Lower bounds from spin-reflection positivity for a ring of 6 sites in the attractive Hubbard model

The six sites have one orbital each, and the six bonds are 1–2–3–4–5–6 and 1–6. The Hamiltonian is H = −t Σ hᵢⱼ + U Σ nᵢ↑nᵢ↓, where hᵢⱼ = Σσ (c†ᵢσ cⱼσ + h.c.) hops along a bond. Here t = 1 and U = −6, so energies are in units of t.

E(N) is the lowest energy of this finite lattice model with N electrons. We certify E(4) and its even neighbours.

Bounds are rounded outwards (lower ones down, upper ones up), unless marked ≈. Differences and percentages come from the printed numbers.

Every multiplet of 4 electrons has a state with two of each spin. Its amplitudes form a 15×15 matrix W, indexed by the up and down occupations a and b. H acts as L(W) = TW + WT + D∘W, where T is the one-body operator for two spinless fermions, ∘ multiplies entries and D(a, b) = −6a·b. So D is minus a Gram matrix.

Replacing a Hermitian W by |W| can't raise that term and changes no other, so some lowest state has W₀ ⪰ 0 (Lieb). If W ≻ 0 and L(W) ⪰ eW, then E(4) tr(W₀W) = tr(W₀L(W)) ≥ e tr(W₀W). This matrix form of Barta's bound needs only 15×15 factorizations for 225 amplitudes. The one-electron levels are ±2 and ±1 (twice). W = 1 has L(W) = 2T − 12, so the lowest two give e ≈ 2×(−3.000) − 12 = −18.000. The best determinant found gives −13.34851 and a converged Lanczos vector −14.16342. Errors below are measured from the latter, as shares of the correlation energy between the two, 0.81491.

The matrix exp(−βT) is a number-projected BCS state, and multiplying its entries by exp(−gD), a Gutzwiller factor, keeps it positive. With tr W² = 1 and δ = 10⁻⁷ added to the diagonal, the largest e and the Rayleigh quotient bracket E(4) (a dash is below −100):

β | g = 0 | g = 0.05 | g = 0.1 | g = 0.2 | g = 0.3
0.15 | [−15.9, −13.44] | [−16.3, −13.16] | [−16.7, −12.9] | [−17.3, −12.5] | [−17.6, −12.3]
0.3 | [−14.73, −13.96] | [−15.06, −13.81] | [−15.7, −13.54] | [−16.6, −12.9] | [−17.2, −12.5]
0.4 | [−19.9, −13.92] | [−14.48, −13.99] | [−15.13, −13.81] | [−16.2, −13.22] | [−17.0, −12.7]
0.7 | [−51, −13.0] | [−21.6, −13.84] | [−14.70, −14.084] | [−15.5, −13.71] | [−16.5, −13.1]
1.5 | [–, −11.6] | [−36, −12.9] | [−20.6, −13.80] | [−15.9, −14.03] | [−15.9, −13.46]
3 | [–, −11.1] | [−45, −12.6] | [−27, −13.59] | [−17.2, −14.04] | [−15.8, −13.53]

The best lower bound here, at β = 0.4 and g = 0.05, errs by 39%, and the best upper bound, at β = 0.7 and g = 0.1, by 9.7%. Lanczos vectors grown from W = 1 needn't be positive, so δ is tuned for their lower bounds.

steps | least eigenvalue of W | δ | E(4) ≥ | error | E(4) ≤ | error
4 | 0.08 | 0.03 | −14.55 | 47% | −14.057 | 13%
8 | 0.06 | 0.003 | −14.28 | 14% | −14.16319 | 0.028%

After 9 Lanczos steps, W's eigenvalues begin 0.563, 0.563, 0.274, 0.269 and 0.240. With δ = 10⁻⁷ it proves −14.16344 ≤ E(4) ≤ −14.16342, in <0.01 s. Other sectors go the same way.

N | size of W | free electrons | E(N) ≥ | E(N) ≤ | E(N) − E(N − 2)
2 | 6 | −4.000 | −7.2188 | −7.2187 | –
4 | 15 | −6.000 | −14.1635 | −14.1634 | [−6.9448, −6.9446]
6 | 20 | −8.000 | −20.6486 | −20.6485 | [−6.4852, −6.4850]
8 | 15 | −6.000 | −26.1635 | −26.1634 | [−5.5150, −5.5148]

So at N = 4 the next pair costs 0.4594 to 0.4598 more than the last, against 0.000 for free electrons.